Anticommutation bounds for the Kitaev–Γ model on a ring of 9

With Pauli matrices X, Y, Z on 9 sites, H is the sum of
3XᵢXⱼ + YᵢZⱼ + ZᵢYⱼ on i–j = 4–5, 7–8
3YᵢYⱼ + XᵢZⱼ + ZᵢXⱼ on i–j = 1–9, 2–3, 6–7
3ZᵢZⱼ + XᵢYⱼ + YᵢXⱼ on i–j = 1–2, 3–4, 5–6, 8–9
Bound its lowest eigenvalue E₀.

Bounds, including those on the stars' eigenvalues, are rounded outwards (lower ones down, upper ones up). Percentages come from the printed bounds.

The 27 terms alone give E₀ ≥ −9×3 − 18×1 = −45. If strings P anticommute in pairs, (Σ cP)² = Σ c². Split H into such groups, and add up their minima:
  3X₄X₅ + Y₅X₆ ≥ −√10
  Y₄Z₅ + X₅Y₆ ≥ −√2
  Z₄Y₅ + X₃Y₄ ≥ −√2
  3X₇X₈ + 3Z₈Z₉ ≥ −√18
  Y₇Z₈ + Z₆X₇ ≥ −√2
  Z₇Y₈ + X₈Y₉ ≥ −√2
  3Y₁Y₉ + 3Z₁Z₂ ≥ −√18
  X₁Z₉ + Y₈X₉ ≥ −√2
  Z₁X₉ + X₁Y₂ ≥ −√2
  3Y₂Y₃ + 3Z₃Z₄ ≥ −√18
  X₂Z₃ + Y₃X₄ ≥ −√2
  Z₂X₃ + Y₁X₂ ≥ −√2
  3Y₆Y₇ + 3Z₅Z₆ ≥ −√18
  X₆Z₇ ≥ −1
So E₀ ≥ −√10 − 8×√2 − 4×√18 − 1 ≥ −32.447.

Halving some terms between two groups does better:
  1.5X₄X₅ + 1.5Z₃Z₄ ≥ −√4.5
  1.5X₄X₅ + 1.5Z₅Z₆ ≥ −√4.5
  Y₄Z₅ + Y₅X₆ ≥ −√2
  Z₄Y₅ + X₃Y₄ ≥ −√2
  1.5X₇X₈ + 1.5Y₆Y₇ ≥ −√4.5
  1.5X₇X₈ + 1.5Z₈Z₉ ≥ −√4.5
  Y₇Z₈ + X₆Z₇ ≥ −√2
  Z₇Y₈ + X₈Y₉ ≥ −√2
  1.5Y₁Y₉ + 1.5Z₁Z₂ ≥ −√4.5
  1.5Y₁Y₉ + 1.5Z₈Z₉ ≥ −√4.5
  X₁Z₉ + Y₈X₉ ≥ −√2
  Z₁X₉ + Y₁X₂ ≥ −√2
  1.5Y₂Y₃ + 1.5Z₁Z₂ ≥ −√4.5
  1.5Y₂Y₃ + 1.5Z₃Z₄ ≥ −√4.5
  X₂Z₃ + X₁Y₂ ≥ −√2
  Z₂X₃ + Y₃X₄ ≥ −√2
  1.5Y₆Y₇ + 1.5Z₅Z₆ ≥ −√4.5
  Z₆X₇ + X₅Y₆ ≥ −√2
So E₀ ≥ −9×√4.5 − 9×√2 ≥ −31.820.

Or split H into stars, each with half of each of one site's bonds. Their lowest eigenvalues are at least −2.373 for {1…9}, so E₀ ≥ −21.357.

From above, take a stabilizer state with X₇X₈ = Y₁Y₉ = X₂Z₃ = Z₆X₇ = Y₁X₂ = Z₃Z₄ = Z₅Z₆ = X₈Y₉ = −1. The other 19 terms average 0, as each anticommutes with one of these (X₄X₅ with Z₃Z₄, Y₄Z₅ with Z₃Z₄, Z₄Y₅ with Z₅Z₆, Y₇Z₈ with Z₆X₇, Z₇Y₈ with Z₆X₇, X₁Z₉ with Y₁X₂, Z₁X₉ with Y₁X₂, Y₂Y₃ with Y₁X₂, …). So E₀ ≤ −4×3 − 4×1 = −16.

Diagonalization certifies −19.06565 ≤ E₀ ≤ −19.06564. Relative to that upper bound, the groups are 67% off, the stars 12% and the stabilizer state 16%. A moment bound minimizes ⟨H⟩ requiring only ⟨O†O⟩ ≥ 0, for O in the span of 1 and:
  the 27 single Paulis (180 moments after symmetry): E₀ ≥ −43.563, 128% off
  the 27 terms, knowing only which anticommute (Lovász): E₀ ≥ −31.322, 64% off
  the terms, with their true products (297 moments): E₀ ≥ −20.929, 9.8% off
  + all strings on a site or bond (1287 moments, 1 s): E₀ ≥ −20.253, 6.2% off
  + products of touching terms (3168 moments, 9 s): E₀ ≥ −19.380, 1.6% off

Uncertified means of each type of term:
term | Lovász | last relaxation | a ground state
XX | −0.696 | −0.685 | −0.686
YZ | −0.696 | −0.301 | −0.295
ZY | −0.696 | 0.106 | 0.105
YY | −0.696 | −0.663 | −0.665
XZ | −0.696 | 0.027 | 0.036
ZX | −0.696 | −0.232 | −0.235
ZZ | −0.696 | −0.579 | −0.542
XY | −0.696 | −0.239 | −0.214
YX | −0.696 | −0.097 | −0.159